The order of the levels of a spiked oscillator

In the continuum in three dimensions, H = −∇² + V(r) (ħ = 1, mass ½), with V(r) = r² + 0.1/r⁶. A level's label starts with its number of radial nodes plus one. In what order do the lowest levels come, and how short a proof does each step have?

Bounds are rounded outwards (lower ones down, upper ones up), and each staircase's heights away from the curve that it bounds, sometimes with an extra margin. Gaps between levels come from the printed numbers.

At a fixed energy ε, the reduced radial function obeys w″ = Qw, with Q = ℓ(ℓ + 1)/r² + (V − ε). By Sturm's theorem its zeros count the sector's levels below ε, and raising Q can only remove zeros. So a staircase above Q can prove that one level is below ε, and a staircase below Q that the next is above. The table lists consecutive levels from a validated integration, with the running number of states, not counting spin. It then gives the uncertified kinetic energy, the gap to the next level, between the middles of their intervals and relative to the lower one's kinetic energy, a separating ε, and the fewest steps found for the two staircases, with at most 60 each and round radii.

level | E between | states | ⟨T⟩ | gap | ε | steps
1s | 3.915 and 3.916 | 1 | 1.48 | 86% | 4.5 | 13 + 5
1p | 5.184 and 5.185 | 4 | 2.38 | 78% | 6.1 | 9 + 3
1d | 7.031 and 7.032 | 9 | 3.46 | 36% | 7.7 | 11 + 14
2s | 8.274 and 8.275 | 10 | 3.52 | 21% | 8.8 | 22 + 21
1f | 9.007 and 9.008 | 17 | 4.49 | 7.5% | 9.11 | 59 + 39
2p | 9.342 and 9.343 | 20 | 4.33 | 38% | 10.2 | 14 + 4
1g | 11.0025 and 11.0026 | 29 | 5.50 | 1.2% | – | none found
2d | 11.0707 and 11.0708 | 34 | 5.42 | 27% | 11.8 | 17 + 17
3s | 12.530 and 12.531 | 35 | 5.55 | – | – | –

Three of these pairs of staircases are written out below. On a step of height ±k², let a be k times its length. Then y = w′/w becomes k(y + k tanh a)/(k + y tanh a) for +k², and k(y − k tan a)/(k + y tan a) for −k². w starts at zero, and the last step adds a zero if it's entered with y < −k. A wall is an infinitely high step, which starts w at zero or ends the count. Each row gives the radius where a step ends, its height (proved in interval arithmetic), a, the new y and the zeros so far. The proof itself uses unrounded a and y.

For 1d < 7.7, Q = 0.1/r⁶ + 6/r² − 7.7 + r², and a staircase above Q must give at least one zero:
r | height | a | y | zeros
0.55 | wall | – | ∞ | 0
0.82 | 16.06 | 1.082 | 5.048 | 0
1.05 | 2.23 | 0.3435 | 2.617 | 0
1.3 | −1.08 | 0.2598 | 1.402 | 0
1.9 | −2.42 | 0.9334 | −0.3150 | 0
2.1 | −1.92 | 0.2771 | −0.7582 | 0
2.35 | −1.09 | 0.2610 | −1.287 | 0
2.6 | −0.05 | 0.05590 | −1.916 | 0
2.95 | 1.7 | 0.4563 | −3.651 | 0
3.9 | 7.91 | 2.672 | 3.028 | 1
∞ | wall | – | – | 1

For 2s > 7.7, Q = 0.1/r⁶ − 7.7 + r², and a staircase below Q must give at most one zero:
r | height | a | y | zeros
0.285 | 178.98 | 3.813 | 13.39 | 0
0.37 | 31.41 | 0.4764 | 7.709 | 0
0.45 | 4.54 | 0.1705 | 5.009 | 0
0.56 | −4.15 | 0.2241 | 2.913 | 0
1.65 | −6.72 | 2.826 | 5.943 | 1
1.9 | −4.98 | 0.5579 | 1.710 | 1
2.1 | −4.09 | 0.4045 | 0.6196 | 1
2.25 | −3.29 | 0.2721 | 0.1037 | 1
2.4 | −2.64 | 0.2437 | −0.2956 | 1
2.55 | −1.94 | 0.2089 | −0.6188 | 1
2.75 | −1.2 | 0.2191 | −0.9868 | 1
2.95 | −0.14 | 0.07483 | −1.265 | 1
3.3 | 1 | 0.3500 | −1.617 | 1
∞ | 3.18 | – | k ≈ 1.783 | 1

For 2p < 10.2, Q = 0.1/r⁶ + 2/r² − 10.2 + r², and a staircase above Q must give at least two zeros:
r | height | a | y | zeros
0.35 | wall | – | ∞ | 0
0.48 | 60.65 | 1.012 | 10.16 | 0
0.61 | 6.89 | 0.3412 | 4.851 | 0
0.76 | −2.51 | 0.2376 | 2.565 | 0
0.95 | −5.64 | 0.4512 | 0.9284 | 0
1.55 | −6.94 | 1.581 | −7.717 | 0
2.25 | −4.74 | 1.524 | 0.7258 | 1
2.45 | −3.86 | 0.3929 | −0.07682 | 1
2.65 | −2.89 | 0.3400 | −0.6892 | 1
2.85 | −1.83 | 0.2706 | −1.240 | 1
3.1 | −0.38 | 0.1541 | −1.942 | 1
3.5 | 2.22 | 0.5960 | −3.772 | 1
4.4 | 9.27 | 2.740 | 3.292 | 2
∞ | wall | – | – | 2

For 1g > 10.2, Q = 0.1/r⁶ + 20/r² − 10.2 + r², and a staircase below Q must give no zeros:
r | height | a | y | zeros
1.35 | 2.61 | 2.181 | 1.657 | 0
2.7 | −1.26 | 1.515 | −0.6727 | 0
3.2 | −0.17 | 0.2062 | −1.152 | 0
∞ | 1.99 | – | k ≈ 1.411 | 0

For 2d < 11.8, Q = 0.1/r⁶ + 6/r² − 11.8 + r², and a staircase above Q must give at least two zeros:
r | height | a | y | zeros
0.41 | wall | – | ∞ | 0
0.58 | 45.12 | 1.142 | 8.241 | 0
0.73 | 9 | 0.4500 | 4.403 | 0
0.86 | 0.66 | 0.1056 | 2.859 | 0
1 | −2.7 | 0.2300 | 1.758 | 0
1.15 | −4.69 | 0.3248 | 0.8076 | 0
1.3 | −5.89 | 0.3640 | −0.1039 | 0
1.85 | −6.53 | 1.405 | −20.39 | 0
2.4 | −4.99 | 1.229 | 1.083 | 1
2.6 | −4.15 | 0.4074 | 0.1655 | 1
2.8 | −3.19 | 0.3572 | −0.4843 | 1
3 | −2.13 | 0.2919 | −1.025 | 1
3.2 | −0.97 | 0.1970 | −1.542 | 1
3.4 | 0.28 | 0.1058 | −2.145 | 1
3.7 | 2.33 | 0.4579 | −3.747 | 1
4.6 | 9.65 | 2.796 | 3.365 | 2
∞ | wall | – | – | 2

For 3s > 11.8, Q = 0.1/r⁶ − 11.8 + r², and a staircase below Q must give at most two zeros:
r | height | a | y | zeros
0.28 | 195.7 | 3.917 | 14.00 | 0
0.36 | 34.2 | 0.4678 | 8.095 | 0
0.44 | 2.1 | 0.1159 | 5.023 | 0
0.55 | −7.9 | 0.3092 | 2.626 | 0
1.45 | −10.9 | 2.971 | 3.700 | 1
1.65 | −9.7 | 0.6229 | 0.7892 | 1
1.85 | −9.1 | 0.6033 | −1.092 | 1
2.45 | −8.4 | 1.739 | 4.962 | 2
2.65 | −5.8 | 0.4817 | 1.783 | 2
2.8 | −4.8 | 0.3286 | 0.8109 | 2
2.95 | −4 | 0.3000 | 0.1708 | 2
3.1 | −3.1 | 0.2641 | −0.2975 | 2
3.3 | −2.2 | 0.2966 | −0.8000 | 2
3.5 | −1 | 0.2000 | −1.197 | 2
3.8 | 0.4 | 0.1897 | −1.671 | 2
4.3 | 2.6 | 0.8062 | −1.929 | 2
∞ | 6.6 | – | k ≈ 2.569 | 2